8 + 7 unequal charges on the sphere S³ with the Coulomb repulsion 1/r

15 classical particles lie on the unit sphere in ℝ⁴: 8 of kind A with charge q = 1 and 7 of kind B with charge q = 2. A pair at chord distance r has the energy qq′ times 1/r. Enclose the lowest total energy E₀.

Bounds are rounded outwards (lower ones down, upper ones up). Unless stated otherwise, gaps come from the printed bounds.

With t = x·y = 1 − r²/2, two unit charges have f(t) = 1/(2 − 2t)^(1/2). The zonal polynomials of S³ are P₁ = t, P₂ = (4t² − 1)/3, P₃ = 2t³ − t, P₄ = (16t⁴ − 12t² + 1)/5, … By the addition theorem, Σ_ij z_i z_j P_k(t_ij) ≥ 0 for any weights z.

First take z = q. Then any h = Σ c_k P_k ≤ f with c₁, c₂, … ≥ 0 gives E₀ ≥ [484c₀ − 36h(1)]/2, as Σq = 22 and Σq² = 36. That is the Delsarte–Yudin problem for M = 121/9 ≈ 13.444 equal particles. If their low multipoles vanished, a particle's partners would have Σ t^j = M⟨t^j⟩ − 1, with the uniform average ⟨t^j⟩, that is −1, 2.3611, −1, 0.6806, … The best h of degree m touches f at the nodes t of their Gauss or Radau rule, with weights w, and proves 18 Σ w f. The table uses the unrounded t and w.
m | t (w) | f(t) | lower bound
1 | −0.080 (12.44) | 0.6803 | 152.38
2 | −1 (2.22), 0.119 (10.23) | 0.5000, 0.7533 | 158.63
3 | −0.617 (4.84), 0.261 (7.6) | 0.5561, 0.8228 | 161.053

A single h touches f at the same t for all pairs, whatever their charges. Instead give pairs of the kinds a and b their own h_ab = c_ab + Σ G_k[a, b] P_k ≤ f. If the matrices G_k are positive semidefinite, each multipole term T_k = ½ Σ_ij q_i q_j G_k[a_i, a_j] P_k(t_ij) is nonnegative, and E is a constant plus Σ_pairs qq′(f − h_ab) + Σ T_k. A certificate of degree 4, checked in interval arithmetic, is
h_AA = 0.79799 + 0.5034 P₁ + 0.3174 P₂ + 0.1619 P₃ + 0.0499 P₄
h_AB = 0.78619 + 0.4639 P₁ + 0.2574 P₂ + 0.1035 P₃ + 0.0161 P₄
h_BB = 0.77488 + 0.4275 P₁ + 0.2088 P₂ + 0.0662 P₃ + 0.0052 P₄
The G_k pass an exact positivity test, with determinants 2.9×10⁻⁷, 1.8×10⁻⁵, 5.5×10⁻⁶, 2.7×10⁻⁷. The constant is qq′c_ab for each pair, less ½q² Σ_k G_k[a, a] for each particle:
E₀ ≥ 28 × 0.79799 + 112 × 0.78619 + 84 × 0.77488 − 4 × 1.0326 − 14 × 0.7077 = 161.44872.

Semidefinite programs give the best certificates. The middle columns are the dual optimum's nearest shell with at least 0.05 partners, as t (partners), and are uncertified.
degree | A around A | A around B | B around B | lower bound | seconds
1 | −0.018 (7) | −0.067 (8) | −0.119 (6) | 152.44 | 0.07
2 | 0.219 (6.3) | 0.14 (6.12) | 0.053 (5.27) | 158.76 | 0.1
4 | 0.455 (3.22) | 0.303 (4.82) | 0.143 (4.05) | 161.455 | 0.2
5 | 0.446 (3.53) | 0.306 (4.59) | 0.146 (4.18) | 161.459 | 0.2
9 | 0.446 (3.81) | 0.309 (4.32) | 0.142 (4.39) | 161.461 | 0.4
16 | 0.446 (3.81) | 0.309 (4.32) | 0.142 (4.39) | 161.461 | 0.7

The best of 800 numerical descents has its nearest pairs in these ranges (up to four in a row).
pairs | t (partners) | energy of all such pairs
A around A | 0.52 to 0.42 (2.5), 0.08 (0.75), −0.26 (0.75), −0.34 (1.5) | 21.105
A around B | 0.4 to 0.26 (4.71), −0.4 (0.86), −0.62 to −0.67 (2.14), −0.84 (0.29) | 82.595
B around B | 0.16 to 0.12 (2.57), 0.05 (1.71), −0.72 (1.71) | 57.939
So 161.461 ≤ E₀ ≤ 161.639. Relative to the correlation energy (the 28.50 saved over random positions), the gap is 2.1% with a single h of degree 3, and with matrices 32% at degree 1, 10% at 2, 0.65% at 4, 0.63% at 5, 0.62% at 9 and 0.62% at 16.

From unrounded values, the last gap comes from T₃ (34%), f − h on AB pairs (21%), f − h on AA pairs (18%), T₄ (6%) and other terms, each no larger (21% in all). In the degree-16 certificate, the top eigenvectors of G₁, G₂, …, times the charges, weight a B 1.84, 1.62, 1.27, 0.65 times as much as an A, against the charge ratio 2.